Closed-walk bounds for the Kitaev model on a 1/6-depleted honeycomb lattice, K = (3, 1, 3, 1)

Spins 1/2, with their three Pauli matrices Γ, sit on an infinite honeycomb lattice with 1/6 of its sites removed. Its 2D cell has ten sites (A1 to A4, B1, B2, C1 to C4), and A3(1,0) is A3 shifted by (1,0) cells. Each cell's twelve bonds form four symmetry classes:
class 1, K₁ = 3: A1–B1, A2–B1, A3–B2, A4–B2 (making three-site paths)
class 2, K₂ = 1: C1–C2, C3–C4 (making dimers)
class 3, K₃ = 3: A1–A3(1,0), A2–A4(1,1) (making dimers)
class 4, K₄ = 1: A1–C1, A2–C3, A3–C2, A4–C4(0,−1) (making dimers)
A site uses a different Γ for each of its bonds in H = Σ K ΓᵢΓⱼ. Bound the ground-state energy per site, e, without assuming a flux sector.

Bounds are rounded outwards (lower ones down, upper ones up). Gaps come from the printed bounds.

Kitaev's mapping turns H into free Majorana fermions with conserved bond signs uᵢⱼ = −uⱼᵢ = ±1. For the best signs, e = −⟨|ε|⟩/2, averaged over the eigenvalues ε of Mᵢⱼ = iKuᵢⱼ. Row sums show |ε| ≤ 7. The moments μₙ = ⟨εⁿ⟩ count closed walks, and odd loops cancel against their reverses. Let w₁ be the mean product of iu around these loops, from −1 (π flux) to 1:
w₁: A1–C1–C2–A3–B2–A4–C4(0,−1)–C3(0,−1)–A2(0,−1)–A4(1,0)–B2(1,0)–A3(1,0), two dodecagons a cell
With ΣK² = 19 at A1, 18 at B1 and 2 at C1,
  μ₂ = 12
  μ₄ = 1616/5
  μ₆ = 50094/5
  μ₈ = 1635592/5
  μ₁₀ = 10993164
  μ₁₂ = 1881939146/5 + (17496/5)w₁
  μ₁₄ = 65281790928/5 + (2000376/5)w₁
  μ₁₆ = 2286532173928/5 + 29463264w₁

Cauchy–Schwarz gives e ≥ −√μ₂/2 ≥ −1.7321. An even polynomial that touches t = |ε| from above at 3/2 and 11/2 uses more:
  249381 + 140860t² − 4688t⁴ + 64t⁶ − 362208t = (2t − 3)²(2t − 11)²(229 + 56t + 4t²) ≥ 0.
Averaging gives 362208⟨|ε|⟩ ≤ 5328713/5 for any flux. So e ≥ −5328713/3622080 > −1.4712.

For a trial sector, take u = 1 along each bond as listed, but −1 on C1–C2, repeated in every cell. Then w₁ = −1, and this sector has μ₄ = 1616/5 and μ₆ = 50094/5. Hölder's inequality gives e ≤ −√(μ₂³/μ₄)/2 ≤ −1.1561, and polynomials under |ε| of degree 8, 12, 16, 20 and 60 give −1.2742, −1.3291, −1.3603, −1.3775 and −1.4015. An uncertified band sum is −1.4030.

Any even polynomial above |ε| on [0, 7] bounds e from below once every loop is given its worst flux. A linear program picks one of each degree, and Sturm's theorem checks it. The last two columns describe the uncertified optimum.
degree | loop types | e ≥ | relative gap to −1.4015 | touches at t | w₁
2 | 0 | −1.7321 | 24% | 3.5 | –
4 | 0 | −1.5879 | 13% | 2.7, 7.0 | –
6 | 0 | −1.4681 | 4.8% | 1.7, 5.6 | –
8 | 0 | −1.4503 | 3.5% | 1.5, 5.4, 7.0 | –
10 | 0 | −1.4257 | 1.7% | 1.2, 4.2, 5.9 | –
12 | 1 | −1.4213 | 1.4% | 1.2, 4.0, 5.8, 7.0 | −1
14 | 1 | −1.4139 | 0.88% | 1.1, 3.3, 5.1, 6.0 | −1
16 | 1 | −1.4124 | 0.78% | 1.0, 3.1, 4.9, 6.0, 7.0 | −1
18 | 2 | −1.4094 | 0.56% | 1.0, 2.6, 4.3, 5.4, 6.0 | −1
20 | 3 | −1.4087 | 0.51% | 0.9, 2.5, 4.1, 5.3, 6.0, 7.0 | −1

The best lower bound is the table's entry for degree 20, from a separate polynomial that isn't printed. So −1.4087 ≤ e ≤ −1.4015. The 0.0072 between the bounds is too wide for this energy argument to fix the sign of w₁.